Ground-state bootstrap of a soft mode with two components

On the whole of ℝ², with ħ = 1, H = ½(p_x² + p_y²) + V and
  V = −0.5(x² + y²) + 0.5(x² + y²)² − 0.25x²y² − 0.25x + 0.5x².
Bound the ground energy E₀ on both sides.

Bounds, including derived ones, are rounded outwards (lower ones down, upper ones up). Widths and growth factors come from the printed numbers, and keep two significant digits.

Expanded, V = 0.5x⁴ + 0.75x²y² + 0.5y⁴ − 0.5y² − 0.25x. The ground state is invariant under y → −y. The partial derivatives of V are
  V_x = 2x³ + 1.5xy² − 0.25
  V_y = 1.5x²y + 2y³ − y
Stationarity, ⟨[H, O]⟩ = 0, gives
  O = xp_x: ⟨p_x²⟩ = 2⟨x⁴⟩ + 1.5⟨x²y²⟩ − 0.25⟨x⟩
  O = yp_y: ⟨p_y²⟩ = 1.5⟨x²y²⟩ + 2⟨y⁴⟩ − ⟨y²⟩
  O = p_x: 2⟨x³⟩ + 1.5⟨xy²⟩ − 0.25 = 0
So E₀ = ⟨ε⟩, with ε = 1.5x⁴ + 2.25x²y² + 1.5y⁴ − y² − 0.375x.

Every state has ⟨O†O⟩ ≥ 0, and the ground state also has ⟨O†[H, O]⟩ ≥ 0, as O cannot lower its energy. For O = ∂_x + W, with a polynomial W, these are ⟨P⟩ ≥ 0 and ⟨N⟩ ≥ 0, where
  P = xV_x + W² − W_x, N = ½V_xx − 2WV_x + 0.5|∇W|², and likewise in the other variables.

From below:
  O = ∂_x − 0.2 + 1.3x + 0.1x² + 0.1y²: P₁ = 2.01x⁴ + 1.52x²y² + 0.01y⁴ + 0.26x³ + 0.26xy² + 1.65x² − 0.04y² − 0.97x − 1.26
  O = ∂_y + 0.9y: P₂ = 1.5x²y² + 2y⁴ − 0.19y² − 0.9
  ε − 0.5P₁ − 0.5P₂ = 0.495x⁴ + 0.74x²y² + 0.495y⁴ − 0.13x³ − 0.13xy² − 0.825x² − 0.885y² + 0.11x + 1.08
This equals 0.62 + vᵀGv, where the positive pivots of G's Gaussian elimination show that it is a sum of squares:
  v = (y², x², x, 1), G = [0.495, 0.37, −0.065, −0.4425; 0.37, 0.495, −0.065, −0.43; −0.065, −0.065, 0.035, 0.055; −0.4425, −0.43, 0.055, 0.46], pivots ≈ 0.50, 0.22, 0.025, 0.015
Hence E₀ ≥ 0.62.

From above:
  O = ∂_x + 2x: N₃ = −8x⁴ − 6x²y² + 3x² + 0.75y² + x + 2
  O = ∂_y + 2.1y: N₄ = −6.3x²y² − 8.4y⁴ + 0.75x² + 7.2y² + 1.705
  −ε − 0.25N₃ − 0.21N₄ − 0.06V_x = 0.5x⁴ + 0.573x²y² + 0.264y⁴ − 0.12x³ − 0.09xy² − 0.9075x² − 0.6995y² + 0.125x − 0.84305
This equals −1.36 + vᵀGv:
  v = (y², x², x, 1), G = [0.264, 0.2865, −0.045, −0.34975; 0.2865, 0.5, −0.06, −0.46; −0.045, −0.06, 0.0125, 0.0625; −0.34975, −0.46, 0.0625, 0.51695], pivots ≈ 0.26, 0.19, 0.0042, 0.019
Hence E₀ ≤ 1.36.

Give weight 1 to x and y and weight 2 to each momentum. Both conditions, for all O up to a total weight, and stationarity, for products of two such O, form a semidefinite program in the moments. Its least and greatest ⟨H⟩ bound E₀, and its duals are checked exactly. The width between the bounds is relative to the zero-point energy, E₀ − min V ≈ 1.12.

constraints | free moments | lower | upper | width | seconds
⟨V⟩ with position moments only | 8 | −0.1645 | none | — | 0.01
weight 2, without ⟨O†[H, O]⟩ ≥ 0 | 7 | 0.650 | none | — | 0.02
weight 2 (8 operators) | 10 | 0.650 | 1.339 | 0.62 | 0.02
weight 3 (16 operators) | 20 | 0.9467 | 1.000 | 0.048 | 0.05
weight 4 (30 operators) | 30 | 0.950707 | 0.95165 | 8.4×10⁻⁴ | 0.1
weight 5 (50 operators) | 48 | 0.95073058 | 0.9507325 | 1.7×10⁻⁶ | 0.7
weight 6 (80 operators) | 65 | 0.95073064 | 0.95073066 | 1.8×10⁻⁸ | 2

Trial states give E₀ ≤ 0.9549 (Hartree product) and E₀ ≤ 0.95073065 (44 oscillator states a variable). The bootstrap's upper bound passes the first at weight 4.

With constraints left out at weight 4, each bound's distance from the opposite end of the best interval, [0.95073064, 0.95073065], grows by the factor in brackets:

restriction | lower | upper
momenta appear in no product | 0.9408 (×420) | 1.336 (×420)
no O above weight 2 mixes variables | 0.9438 (×290) | 0.974 (×25)
⟨O†O⟩ only without momenta | 0.749 (×8500) | 1.016 (×71)
no O of weight 4 acts on x | 0.9492 (×65) | 0.976 (×27)
no O of weight 4 acts on y | 0.9479 (×120) | 0.990 (×43)

The same constraints bound other means. The further columns are uncertified.

mean of | certified at weight 4 | a loose optimum at weight 2, without ⟨O†[H, O]⟩ ≥ 0 | Hartree product state
x | [0.10733, 0.10791] | 0.078 | 0.11
x² | [0.33628, 0.33704] | 0.39 | 0.33
y² | [0.4021, 0.4041] | 0.58 | 0.40
x²y² | [0.1248, 0.1259] | 0.23 | 0.13
x⁴ | [0.31111, 0.31188] | 0.16 | 0.31
p_x² | [0.78380, 0.78443] | 0.65 | 0.79

The covariance of x² and y² is in [−0.0114, −0.0093], so they are anticorrelated. The variance of x is at least 0.324, so the dipole sum rule makes its polarizability at least 4 × 0.324² ≥ 0.419. The harmonic approximation min V + ½Σω, with min V ≈ −0.1645 and ω ≈ 0.899, 1.453, gives 1.0115, which is provably too high.